Zero-point isotope shift between ¹¹⁵In⁷⁸Se and ¹¹⁵In⁸⁰Se

The ²Σ⁺ state of ¹¹⁵In⁷⁸Se, not rotating and with electron spin ignored, is modelled in cm⁻¹ on the whole line by

H = −0.929443 d²/dx² + V, V = 15380y² + 100y³ + 800y⁴ − 300y⁵, y = 1 − e⁻ˣ < 1.

Here x = 1.6(r − 2.431) for a bond length r in Å, and the reduced mass 46.4316 u gives the kinetic coefficient K = 0.929443. V was fitted to B3LYP/def2-TZVPP energies from 2.24 to 2.73 Å (rms error 1 cm⁻¹ about its unrounded minimum) and made to keep a single well outside that range; the rounded numbers define H.

For ¹¹⁵In⁸⁰Se (reduced mass 47.1343 u) V is the same and K = 0.915587. With E(K) the lowest eigenvalue, bound Δ = E(0.929443) − E(0.915587), and the rms spread of r in ¹¹⁵In⁷⁸Se. All claims are about this model, not about experiment.

Bounds, including derived ones and any figure marked "at least", are rounded outwards (lower ones down, upper ones up). Percentages of Δ come from the printed bounds, and ⟨V⟩ is the printed upper bound less the kinetic energy.

Sturm's theorem gives V ≥ 15384(y + 1.4×10⁻⁵)² − 0.016, a Morse curve, so at each K used below

E(K) ≥ 1.000014√(15384K) − K/4 − 0.016.

This is 119.3298 for ¹¹⁵In⁷⁸Se and 118.4386 for ¹¹⁵In⁸⁰Se. The state exp(−px − be⁻ˣ) has kinetic energy Kp/2. For ¹¹⁵In⁷⁸Se, p = 128.2 and b = 128.7 give 59.5772963 and ⟨V⟩ ≈ 59.7890867, so E ≤ 119.3663830, with energy variance 0.009215. For ¹¹⁵In⁸⁰Se, p = 129.2 and b = 129.7 give 59.1469202 and ⟨V⟩ ≈ 59.3278182, so E ≤ 118.4747384, with energy variance 0.009324. From V ≥ 15400y² − 1, the next levels are at least 355.8 and 353.1. Temple's inequality subtracts 0.009215/236.43 and 0.009324/234.63, leaving the lower bounds 119.3663439 and 118.4746986.

Subtracting gives 0.855 ≤ Δ ≤ 0.928 with the Morse bound. But H is linear in K, so E(K) is concave, and the slope Δ/0.013856 lies between those of chords reaching a distance h further out on either side, to fictitious masses. Errors in E are then multiplied by 0.013856/h, while curvature costs more as h grows. With h = 0.04, the Morse formula gives E(0.969443) ≥ 121.8658 and E(0.875587) ≥ 115.8271, so

(121.8658 − 119.366383)/0.04 ≤ Δ/0.013856 ≤ (118.4747384 − 115.8271)/0.04, or 0.865 ≤ Δ ≤ 0.918.

The table repeats this with three grades of bound on E, each also calculated at the fictitious masses. The last multiplies the trial state by a sextic in y (7 ms per mass), which gives [119.3663591, 119.3663592] and [118.4747156, 118.4747157] for the two real ones.

Δ from | Morse | Temple | Temple, 7 functions
subtraction | [0.855, 0.928] | [0.891605, 0.891685] | [0.8916434, 0.8916436]
h = 0.5 | [0.79, 1.08] | [0.79, 1.08] | [0.79, 1.08]
h = 0.1 | [0.860, 0.926] | [0.865, 0.921] | [0.865, 0.921]
h = 0.04 | [0.865, 0.918] | [0.878, 0.906] | [0.878, 0.906]
h = 0.009 | [0.82, 0.96] | [0.886, 0.898] | [0.886, 0.898]
h = 0.002 | [0.63, 1.15] | [0.8875, 0.8958] | [0.8878, 0.8956]

With the Morse bound, chords at h = 0.04 narrow the width from 8.2% of Δ to 5.9%. With Temple's, subtraction (0.0090% of Δ) beats the best chords (0.93%, at h = 0.002). With 7 functions, subtraction (2.2×10⁻⁵% of Δ) beats the best chords (0.87%, at h = 0.002). The table's best ends give 0.8916434 ≤ Δ ≤ 0.8916436 cm⁻¹. The harmonic rule √15380·(√0.929443 − √0.915587) = 0.894545 is too high by at least 0.0029; less the Morse term 0.013856/4 it is 0.891081, too low by at least 0.00056.

The slope dE/dK is ⟨−d²/dx²⟩. Chords to K = 0.929443 ± 0.0009, with 11 functions, put it between 64.093 and 64.125, so Heisenberg's inequality gives Var x ≥ 1/(4·64.125). In the other direction, the sum rule Σₙ(Eₙ − E₀)|x₀ₙ|² = 0.929443 gives Var x ≤ 0.929443/(E₁ − E₀). From V ≥ 15400y² − 1, E₂ ≥ 591, and Lehmann's method with 10 functions proves E₁ − E₀ ≥ 237.424. Dividing by the scale 1.6 Å⁻¹, the rms spread of r in ¹¹⁵In⁷⁸Se lies in [3.9024, 3.9105] pm. A grid solution has 3.9067 pm, with 0.39% of the sum rule beyond n = 1 (both uncertified). The harmonic value 3.89656 pm is too low by at least 0.0058 pm.

Gaps and ratios use the printed bounds unless stated. Intermediate decimals and uncertified values are each rounded from full precision.